Free energy of the Ashkin–Teller model on the pyrochlore lattice

The infinite pyrochlore lattice has sites A, B, C and D in each cell (x,y,z). The bonds are A–B, A–B(−1,0,0), A–C, A–C(0,−1,0), A–D, A–D(0,0,−1), B–C, B–C(1,−1,0), B–D, B–D(1,0,−1), C–D, C–D(0,1,−1) and their translates, where a bare letter means cell 0. Each site has an arrow at 0, 1, 2 or 3 right angles. δᵢⱼ is 1 for parallel arrows, oᵢⱼ is 1 for opposite ones, and both are otherwise 0. The Boltzmann weight has a factor (5/4)^δᵢⱼ · (4/3)^oᵢⱼ for each bond. Z sums these weights on a box of N sites with free boundaries. Bound p = lim (ln Z)/N, which is −βf per site.

Bounds are rounded outwards (lower ones down, upper ones up). Gaps and percentages come from the printed numbers.

The best product state found is uniform. By Gibbs–Bogoliubov, p is at least any state's entropy plus its mean log weight, here ln 4 + (3/4) ln(5/4) + (3/4) ln(4/3), so p ≥ 1.7694.

Order the sites by z, then y, then x, then letter, and write the weight as a product of one factor W per site, which depends on that site and on a few earlier ones, its shield. Summing over the last site turns its W into a number R(shield), and so on backwards, so each site multiplies Z by between min R and max R. Moving a positive factor from some sites in one W to their translates in another leaves p unchanged, and can make R more even. Each site is numbered 0, and its shield 1, 2, … is the first k of its list.
A: B(−1,0,0), C(0,−1,0), D(0,0,−1), D(0,1,−1), C(1,−1,0), D(1,0,−1), D(1,1,−1)
B: A, C(1,−1,0), D(1,0,−1), D(0,1,−1), D(1,1,−1), C(2,−1,0), D(2,0,−1)
C: B, A, D(0,1,−1), D(0,2,−1), D(−1,2,−1), D(1,1,−1), C(−1,0,0)
D: C, B, A, D(−1,0,0), D(1,−1,0), D(0,−1,0), D(1,1,−1)
Shield states are listed up to rotations and reflections of all the spins together.

With nothing moved, only the sites that interact with site 0 matter.
A: W = (5/4)^(δ₀₁ + δ₀₂ + δ₀₃) · (4/3)^(o₀₁ + o₀₂ + o₀₃), so R(000) = 1.953 + 2 + 2.370 = 6.323, R(001) = R(010) = R(011) = 1.563 + 1.250 + 1.778 + 1.333 = 5.924, R(002) = R(020) = R(022) = 2.0833 + 2 + 2.2222 ≈ 6.306, R(012) = R(013) = R(021) = 2×1.667 + 1.250 + 1.333 = 5.917.
B: W = (5/4)^(δ₀₁ + δ₀₂ + δ₀₃) · (4/3)^(o₀₁ + o₀₂ + o₀₃), so R(000) = 1.953 + 2 + 2.370 = 6.323, R(001) = R(010) = R(011) = 1.563 + 1.250 + 1.778 + 1.333 = 5.924, R(002) = R(020) = R(022) = 2.0833 + 2 + 2.2222 ≈ 6.306, R(012) = R(013) = R(021) = 2×1.667 + 1.250 + 1.333 = 5.917.
C: W = (5/4)^(δ₀₁ + δ₀₂ + δ₀₃) · (4/3)^(o₀₁ + o₀₂ + o₀₃), so R(000) = 1.953 + 2 + 2.370 = 6.323, R(001) = R(010) = R(011) = 1.563 + 1.250 + 1.778 + 1.333 = 5.924, R(002) = R(020) = R(022) = 2.0833 + 2 + 2.2222 ≈ 6.306, R(012) = R(013) = R(021) = 2×1.667 + 1.250 + 1.333 = 5.917.
D: W = (5/4)^(δ₀₁ + δ₀₂ + δ₀₃) · (4/3)^(o₀₁ + o₀₂ + o₀₃), so R(000) = 1.953 + 2 + 2.370 = 6.323, R(001) = R(010) = R(011) = 1.563 + 1.250 + 1.778 + 1.333 = 5.924, R(002) = R(020) = R(022) = 2.0833 + 2 + 2.2222 ≈ 6.306, R(012) = R(013) = R(021) = 2×1.667 + 1.250 + 1.333 = 5.917.
Hence, rounding outwards, 5.916 × 5.916 × 5.916 × 5.916 ≤ e^(4p) ≤ 6.324 × 6.324 × 6.324 × 6.324, and 1.777 ≤ p ≤ 1.845.

At k = 3, move factors from 2,3 of D to 0,1 of B; 1,2 of D to 0,1 of C and 1,3 of D to 0,2 of C.
A: W = (5/4)^(δ₀₁ + δ₀₂ + δ₀₃) · (4/3)^(o₀₁ + o₀₂ + o₀₃), so R(000) = 1.953 + 2 + 2.370 = 6.323, R(001) = R(010) = R(011) = 1.563 + 1.250 + 1.778 + 1.333 = 5.924, R(002) = R(020) = R(022) = 2.0833 + 2 + 2.2222 ≈ 6.306, R(012) = R(013) = R(021) = 2×1.667 + 1.250 + 1.333 = 5.917.
B: W = (5/4)^(δ₀₁ + δ₀₂ + δ₀₃) · (4/3)^(o₀₁ + o₀₂ + o₀₃) · (27/26)^δ₀₁ · (28/27)^o₀₁, so R(000) = 2.028 + 2 + 2.458 = 6.486, R(001) = R(010) = 6.050, R(002) = R(020) = 6.468, R(011) = 6.021, R(012) = R(021) = 6.042, R(013) = 1.2981 + 2×1.6667 + 1.3827 ≈ 6.014, R(022) = 6.468.
C: W = (5/4)^(δ₀₁ + δ₀₂ + δ₀₃) · (4/3)^(o₀₁ + o₀₂ + o₀₃) · (27/26)^(δ₀₁ + δ₀₂) · (28/27)^(o₀₁ + o₀₂), so R(000) = 2.106 + 2 + 2.549 = 6.655, R(001) = 6.180, R(002) = 6.637, R(010) = R(011) = 6.147, R(012) = R(013) = 1.731 + 1.298 + 1.728 + 1.383 = 6.140, R(020) = R(022) = 6.637, R(021) = 6.173.
D: W = (5/4)^(δ₀₁ + δ₀₂ + δ₀₃) · (4/3)^(o₀₁ + o₀₂ + o₀₃) · (26/27)^(δ₁₂ + δ₁₃ + δ₂₃) · (27/28)^(o₁₂ + o₁₃ + o₂₃), so R(000) = 1.744 + 2×0.893 + 2.117 = 5.647, R(001) = R(010) = R(011) = 1.5046 + 1.2037 + 1.7119 + 1.2840 ≈ 5.704, R(002) = R(020) = R(022) = 1.8654 + 2×0.8954 + 1.9898 = 5.646, R(012) = R(013) = R(021) = 2×1.607 + 1.205 + 1.286 = 5.705.
Hence, rounding outwards, 5.916 × 6.014 × 6.139 × 5.646 ≤ e^(4p) ≤ 6.324 × 6.487 × 6.656 × 5.706, and 1.779 ≤ p ≤ 1.838.

Next, arbitrary moved factors are optimized for each side separately, the lower one by a local search. The upper bound is then the Markov entropy decomposition, which replaces the entropy per site by that of a site given its shield. Gaps are relative to Δ = p − 1.7694, the gain over uniformly random states, which is 0.0300 at the midpoint of the best bounds.
k | shield states | p ≥ | p ≤ | gap/Δ | time
3 | 40 | 1.787 | 1.815 | 93% | 0.06 s
4 | 144 | 1.791 | 1.809 | 60% | 0.1 s
5 | 544 | 1.791 | 1.808 | 57% | 0.2 s
6 | 2,112 | 1.7969 | 1.8019 | 17% | 0.8 s
7 | 8,320 | 1.7976 | 1.8011 | 12% | 5 s

The Bethe approximation, 1.7947, lies 9.7% of Δ below the best lower bound. At k = 5, the upper bound is 1.845 with nothing moved, no better with one-site factors and 1.808 with pairs, as with all factors.

The local distribution that attains the k = 7 upper bound has, uncertified, ⟨δᵢⱼ⟩ = 0.287 and ⟨oᵢⱼ⟩ = 0.305, against 0.250 and 0.250 in the product state. With the weight (4/3)^(oᵢⱼ) changed to w^(oᵢⱼ), w = 40/33 gives p ≤ 1.7175 and w = 22/15 gives p ≤ 1.8922. As p is convex in ln w, with slope 3⟨oᵢⱼ⟩, chords to p ≥ 1.7976 prove 0.280 ≤ ⟨oᵢⱼ⟩ ≤ 0.331, averaged over bonds.